19 + 8 unequal charges on the sphere S² with the long-range repulsion −r

27 classical particles lie on the unit sphere in ℝ³: 19 of kind A with charge q = 1 and 8 of kind B with charge q = 6. A pair at chord distance r has the energy qq′ times −r. Enclose the lowest total energy E₀.

Bounds are rounded outwards (lower ones down, upper ones up). Unless stated otherwise, gaps come from the printed bounds.

With t = x·y = 1 − r²/2, two unit charges have f(t) = −(2 − 2t)^(1/2). The zonal polynomials of S² are P₁ = t, P₂ = (3t² − 1)/2, P₃ = (5t³ − 3t)/2, P₄ = (35t⁴ − 30t² + 3)/8, … By the addition theorem, Σ_ij z_i z_j P_k(t_ij) ≥ 0 for any weights z.

First take z = q. Then any h = Σ c_k P_k ≤ f with c₁, c₂, … ≥ 0 gives E₀ ≥ [4489c₀ − 307h(1)]/2, as Σq = 67 and Σq² = 307. That is the Delsarte–Yudin problem for M = 4489/307 ≈ 14.622 equal particles. If their low multipoles vanished, a particle's partners would have Σ t^j = M⟨t^j⟩ − 1, with the uniform average ⟨t^j⟩, that is −1, 3.874, −1, 1.9244, −1, 1.0889, … The best h of degree m touches f at the nodes t of their Gauss or Radau rule, with weights w, and proves 153.5 Σ w f. The table uses the unrounded t and w.
m | t (w) | f(t) | lower bound
1 | −0.073 (13.62) | −1.465 | −3064
2 | −1 (3.34), 0.228 (10.28) | −2.000, −1.243 | −2987.1
3 | −0.623 (6.54), 0.434 (7.08) | −1.802, −1.064 | −2965.14
4 | −1 (1.38), −0.391 (6.53), 0.512 (5.72) | −2.000, −1.668, −0.9878 | −2960.81
5 | −0.842 (2.92), −0.234 (5.61), 0.542 (5.1) | −1.919, −1.571, −0.9568 | −2959.90

A single h touches f at the same t for all pairs, whatever their charges. Instead give pairs of the kinds a and b their own h_ab = c_ab + Σ G_k[a, b] P_k ≤ f. If the matrices G_k are positive semidefinite, each multipole term T_k = ½ Σ_ij q_i q_j G_k[a_i, a_j] P_k(t_ij) is nonnegative, and E is a constant plus Σ_pairs qq′(f − h_ab) + Σ T_k. A certificate of degree 4, checked in interval arithmetic, is
h_AA = −1.34236 + 0.7885 P₁ + 0.1709 P₂ + 0.0688 P₃ + 0.0287 P₄
h_AB = −1.34296 + 0.7763 P₁ + 0.1558 P₂ + 0.0503 P₃ + 0.0137 P₄
h_BB = −1.34681 + 0.7643 P₁ + 0.1421 P₂ + 0.0379 P₃ + 0.0069 P₄
The G_k pass an exact positivity test, with determinants 8.9×10⁻⁶, 1.1×10⁻⁵, 7.7×10⁻⁵, 1.0×10⁻⁵. The constant is qq′c_ab for each pair, less ½q² Σ_k G_k[a, a] for each particle:
E₀ ≥ 171 × (−1.34236) + 912 × (−1.34296) + 1008 × (−1.34681) − 9.5 × 1.0569 − 144 × 0.9512 = −2958.92091.

Semidefinite programs give the best certificates. The middle columns are the dual optimum's nearest shell with at least 0.05 partners, as t (partners), and are uncertified.
degree | A around A | A around B | B around B | lower bound | seconds
1 | 0.042 (18) | −0.038 (19) | −0.125 (7) | −3063 | 0.06
2 | 0.39 (14.94) | 0.275 (13.7) | 0.148 (5.45) | −2985.9 | 0.09
4 | 0.746 (10.78) | 0.557 (5.96) | 0.371 (3.86) | −2958.89 | 0.1
6 | 0.849 (6.79) | 0.591 (5.41) | 0.373 (3.8) | −2956.959 | 0.2
9 | 0.892 (5.23) | 0.628 (3.12) | 0.399 (3.87) | −2956.251 | 0.2
15 | 0.906 (4.35) | 0.635 (2.71) | 0.403 (3.88) | −2956.174 | 0.5
24 | 0.907 (4.29) | 0.633 (2.73) | 0.404 (3.88) | −2956.173 | 0.95

The best of 800 numerical descents (point group C1) has its nearest pairs in these ranges (up to four in a row).
pairs | t (partners) | energy of all such pairs
A around A | 0.94 to −0.54 (16.84), −0.61 to −0.69 (0.53), −0.75 to −0.84 (0.63) | −183.7552
A around B | 0.69 to 0.49 (3.5), 0.39 to −0.73 (12.75), −0.8 to −0.98 (2.75) | −1332.9497
B around B | 0.43 to 0.37 (3.5), −0.17 (0.25), −0.43 to −0.58 (2.75), −0.98 (0.5) | −1439.3148
So −2956.173 ≤ E₀ ≤ −2956.019. Relative to the correlation energy (the 168.0 saved over random positions), the gap is 2.3% with a single h of degree 5, and with matrices 64% at degree 1, 18% at 2, 1.7% at 4, 0.56% at 6, 0.14% at 9, 0.092% at 15 and 0.092% at 24.

From unrounded values, the last gap comes from T₃ (38%), f − h on AB pairs (13%), T₄ (8%), f − h on BB pairs (7%) and other terms, each no larger (34% in all). In the degree-24 certificate, the top eigenvectors of G₁, G₂, …, times the charges, weight a B 5.88, 5.31, 4.16, 2.71, 0.98, −0.39 times as much as an A, against the charge ratio 6.